Consistent marginals for the transverse-field Ising ladder

Each cell n ∈ ℤ has two spins ½, with Pauli matrices (Xₙ, Yₙ, Zₙ) and (X′ₙ, Y′ₙ, Z′ₙ), and

H = Σₙ [−XₙXₙ₊₁ − X′ₙX′ₙ₊₁ − 1.5 (XₙX′ₙ + Zₙ + Z′ₙ)].

Bound the ground-state energy per cell, e, by requiring a cluster's density matrix to look translation invariant.

Gaps and percentages come from the printed, rounded numbers, unless stated otherwise.

On the consecutive sites 1, 1′, 2, 2′, 3 (written 1…3), sharing each term equally among its copies gives

K = −(1/2) (X₁X₂ + X₂X₃ + Z₁ + Z₂ + Z₃) − X′₁X′₂ − (3/4) (X₁X′₁ + X₂X′₂ + Z′₁ + Z′₂),

whose translates add up to H. The sectors of K begin at −4.2879 for even parity of the number of steps down from all spins up and −4.168 for odd. So e ≥ −4.2879 (bounds are verified and rounded outwards). Averaged over translations, the true state has the same reduced density matrix (marginal) on sites 1, 1′, 2 and on 2, 2′, 3, and minimizing ⟨K⟩ under that condition raises the bound to −4.2106. To see what matters, each row below requires one more operator to have the same mean on all its copies in the cluster. Each was picked for its gain and simplicity, from up to 13 tried at that step.

operator | copies' means in the previous optimal density matrix | e ≥ | part of the full gain so far | lost if only this row is dropped (from unrounded values)
Zₙ | 0.52, 0.46, 0.78 | −4.2225 | 85% | 44%
ZₙZ′ₙZₙ₊₁ | 0.355, 0.427 | −4.2168 | 92% | 2%
XₙX′ₙZₙ₊₁ | 0.358, 0.324 | −4.2147 | 95% | 6%
ZₙY′ₙYₙ₊₁ | −0.135, −0.154 | −4.2141 | 95% | 4%
ZₙX′ₙXₙ₊₁ | 0.312, 0.300 | −4.2118 | 98% | 3%

The multipliers of these conditions add terms that cancel between translates. Rounded, they give the certificate

K′ = −0.5 X₁X₂ − 0.5 X₂X₃ − X′₁X′₂ − 0.75 X₁X′₁ − 0.75 X₂X′₂ − 1.04 Z₁ − 0.52 Z₂ + 0.06 Z₃ − 0.75 Z′₁ − 0.75 Z′₂ + 0.43 Z₁Z′₁Z₂ − 0.43 Z₂Z′₂Z₃ + 0.2 X₁X′₁Z₂ − 0.2 X₂X′₂Z₃ + 0.56 Z₁Y′₁Y₂ − 0.56 Z₂Y′₂Y₃ + 0.51 Z₁X′₁X₂ − 0.51 Z₂X′₂X₃.

The sectors of K′ begin at −4.21188 for even parity and −4.21241 for odd. So e ≥ −4.2125. The last row's −4.2118 uses the multipliers before rounding, and the full −4.2106 uses all the conditions, in separate certificates.

Matrix-product states of bond dimension χ give e ≤ −4.156 (χ = 2) and −4.1609 (χ = 4 to 32). The best product state found has −4.1429, so the correlation energy is about 0.0180. The table's three lower bounds impose no condition, equal means for the terms of H, and equal marginals. The gap from the third to −4.1609 is given relative to the correlation energy.

best cluster tried of each length | states | no condition | terms of H | marginals | gap | time
1…2′ | 16 | −4.27201 | −4.27201 | −4.27201 | 617% | 0.4 s
1…3 | 32 | −4.2879 | −4.218 | −4.2106 | 276% | 0.04 s
1…3′ | 64 | −4.219 | −4.190 | −4.189 | 156% | 0.04 s
1…4 | 128 | −4.252 | −4.178 | −4.174 | 73% | 0.1 s
1…4′ | 256 | −4.201 | −4.172 | −4.1703 | 52% | 0.8 s

Hence −4.1703 ≤ e ≤ −4.1609. The lower bound comes from the marginals on sites 1…4′, by a separate certificate that is not printed. On sites 1…4′, operators outside H close 15% of the gap left at −4.172.

uncertified mean (a selection) | optimum on 5 spins | on 8 | trial state
XₙXₙ₊₁ | 0.753 | 0.779 | 0.795
X′ₙX′ₙ₊₁ | 0.776 | 0.779 | 0.795
XₙX′ₙ | 0.750 | 0.791 | 0.805
Zₙ | 0.524 | 0.475 | 0.455
Z′ₙ | 0.514 | 0.475 | 0.455
ZₙZ′ₙZₙ₊₁ | 0.339 | 0.207 | 0.149
XₙX′ₙZₙ₊₁ | 0.339 | 0.352 | 0.350
ZₙY′ₙYₙ₊₁ | −0.139 | −0.047 | −0.015

The optimum has entropy 0.15 bits on sites 1…3 but 0.96 on 1, 1′, 2, a drop that no translation-invariant state can have. On 1…4′ the drop is 0.95 bits.

With coefficient g on O = Zₙ + Z′ₙ, equal marginals within sites 1…4 and freshly optimized trial states with χ ≤ 16 give:

g | e ≥ | e ≤ | product state | gap | ⟨O⟩ at the optimum | in the trial state
−0.375 | −3.540243 | −3.540242 | −3.540179 | 1.6% | 0.215 | 0.215
−0.75 | −3.661841 | −3.661747 | −3.660714 | 9.1% | 0.435 | 0.434
−1.5 | −4.174 | −4.1609 | −4.1429 | 73% | 0.961 | 0.909
−2.25 | −5.132 | −5.081 | −4.946 | 38% | 1.557 | 1.606
−3 | −6.414 | −6.394 | −6.071 | 6.2% | 1.814 | 1.838